Classical spins with Kitaev and off-diagonal terms on the fcc lattice, with J₁, K₁, Γ₁ and J₃

The infinite fcc lattice consists of the integer points (x, y, z) with x + y + z even, with metric R² = x² + y² + z². Each site has a classical unit vector S in three dimensions, and each pair of class 1 has the energy J₁ S·S′ + K₁ S_γS′_γ − Γ₁ n_αn_β(S_αS′_β + S_βS′_α) and each pair of class 3 has the energy J₃ S·S′. For the separation (x, y, z) from S to S′, n is the shortest integer vector along it, γ is the axis on which n vanishes, and α, β are the axes on which n is not zero.

class | R² | example | pairs per site
1 | 2 | (0,0,0) to (1,1,0) | 6
3 | 6 | (0,0,0) to (2,1,1) | 12

Bound the ground-state energy per site, E₀, for (J₁, K₁, Γ₁, J₃) = (1, 2, −1, 1), (3, 1, 4, −1), (−6, 3, 5, 1) and (4, −4, 3, −1).

Decimal bounds are rounded outwards (lower ones down, upper ones up). Gaps come from the printed bounds.

The Luttinger–Tisza method relaxes |S| = 1 on every site to ⟨|S|²⟩ = 1 on average. The energy is then a quadratic form in Fourier modes, so E₀ ≥ min λ(k), where λ is the lowest eigenvalue of Λ = ½ Σ M e^(ik·r), summed over the separations r, with M the matrix of a bond S·MS′. Here k·r = ux + vy + wz. The nonzero upper entries are
Λ(x,x) = 2J₁(cos u cos v + cos u cos w + cos v cos w) + 2K₁ cos v cos w + 4J₃(cos 2u cos v cos w + cos u cos 2v cos w + cos u cos v cos 2w)
Λ(x,y) = 2Γ₁ sin u sin v
Λ(x,z) = 2Γ₁ sin u sin w
Λ(y,y) = 2J₁(cos u cos v + cos u cos w + cos v cos w) + 2K₁ cos u cos w + 4J₃(cos 2u cos v cos w + cos u cos 2v cos w + cos u cos v cos 2w)
Λ(y,z) = 2Γ₁ sin v sin w
Λ(z,z) = 2J₁(cos u cos v + cos u cos w + cos v cos w) + 2K₁ cos u cos v + 4J₃(cos 2u cos v cos w + cos u cos 2v cos w + cos u cos v cos 2w)

Symmetric points of the zone, with some exact eigenvalues, are:
k₁ = (0°, 0°, 0°): 6J₁ + 2K₁ + 12J₃ (×3)
k₂ = (180°, 0°, 0°): −2J₁ − 2K₁ − 4J₃ (×2), 2K₁ − 2J₁ − 4J₃
k₃ = (180°, 90°, 0°): 4J₃ − 2J₁ − 2K₁, 4J₃ − 2J₁ (×2)
k₄ = (90°, 90°, 90°): −2Γ₁ (×2), 4Γ₁

For (1, 2, −1, 1), the largest singular value of M is 3 in class 1 and 1 in class 3, so term by term E₀ ≥ −6·3 − 12·1 = −30.
In floating point, λ = 22, −10, −2, −4 at the symmetric points. The least found is −10, at k₂. A grid of N steps along each reciprocal period misses at most B(2π/N)²/8, where B sums bounds on Λ's second derivatives in those phases. With B = 75, the grids N = 8, 64, 8192 (refined only where needed, in interval arithmetic) each have the least λ = −10, and so prove E₀ ≥ −15.8, −10.091, −10.0001, in 2 s.
Collinear spins with periods (1,0,1), (1,0,−1), (0,2,0), pointing along [0,0,1] at (0,0,0); [0,0,−1] at (1,1,0), have energies per site, coupling by coupling, of (−2, −4, 0, −4) and E = −10. So −10.0001 ≤ E₀ ≤ −10. Relative to the size of the upper bound, the gaps were 200% (terms) and 0.0010% (Luttinger–Tisza, all from the grid and rounding).

For (3, 1, 4, −1), the largest singular value of M is 7 in class 1 and 1 in class 3, so term by term E₀ ≥ −6·7 − 12·1 = −54.
Here λ = 8, −4, −12, −8 at the symmetric points. The least found is −29/2, at k = (120°, 120°, 0°). With B = 108, the grids N = 8, 64, 8192 have the least λ = −13.4791, −14.4881, −14.5000, and so prove E₀ ≥ −21.9, −14.62, −14.5001, in 2 s. The eigenvector there is linearly polarized.
Noncoplanar spins, optimized in the 27-site cell with periods (3,3,0), (3,0,3), (0,3,3) (directions not listed), have energies (−4.4793, −0.9763, −5.9020, −2.9889) and E ≤ −14.3465. So −14.5001 ≤ E₀ ≤ −14.3465. The gaps were 276% (terms) and 1.1% (Luttinger–Tisza).

For (−6, 3, 5, 1), the largest singular value of M is 11 in class 1 and 1 in class 3, so term by term E₀ ≥ −6·11 − 12·1 = −78.
Here λ = −18, 2, 10, −10 at the symmetric points. The least found is −21.7327, at k = (45.9°, 45.9°, 0°). With B = 129, the grids N = 8, 64, 8192 have the least λ = −21.7279, −21.7279, −21.7327, and so prove E₀ ≥ −31.7, −21.89, −21.7328, in 2 s. The eigenvector there is linearly polarized.
Coplanar spins, optimized in the 5-site cell with periods (1,0,1), (0,1,1), (3,3,−4) (directions not listed), have energies (−23.56231, 3.92705, −3.45491, 2.42705) and E ≤ −20.6631. Coplanar spins at azimuth k·r on the site at r, with k = (35.3°, 35.3°, 35.3°), all at polar angle 90° (as whenever none is given), turning right-handedly about (1,1,1) and averaged over a common phase, have energies (−23.9789, 3.9965, −3.3392, 2.6550) and E ≤ −20.6666. So −21.7328 ≤ E₀ ≤ −20.6666. The gaps were 277% (terms) and 5.2% (Luttinger–Tisza).

For (4, −4, 3, −1), the largest singular value of M is 7 in class 1 and 1 in class 3, so term by term E₀ ≥ −6·7 − 12·1 = −54.
Here λ = 4, −12, −12, −6 at the symmetric points. The least found is −14, at k = (180°, 60°, 0°). With B = 96, the grids N = 8, 64, 8192 have the least λ = −13.6569, −13.9935, −14.0000, and so prove E₀ ≥ −21.1, −14.11, −14.0001, in 2 s. The eigenvector there is linearly polarized.
Coplanar spins, optimized in the 8-site cell with periods (2,0,0), (0,2,0), (1,1,4) (directions not listed), have energies (−8, −5.65685, 0, 0) and E ≤ −13.6568. So −14.0001 ≤ E₀ ≤ −13.6568. The gaps were 295% (terms) and 2.5% (Luttinger–Tisza).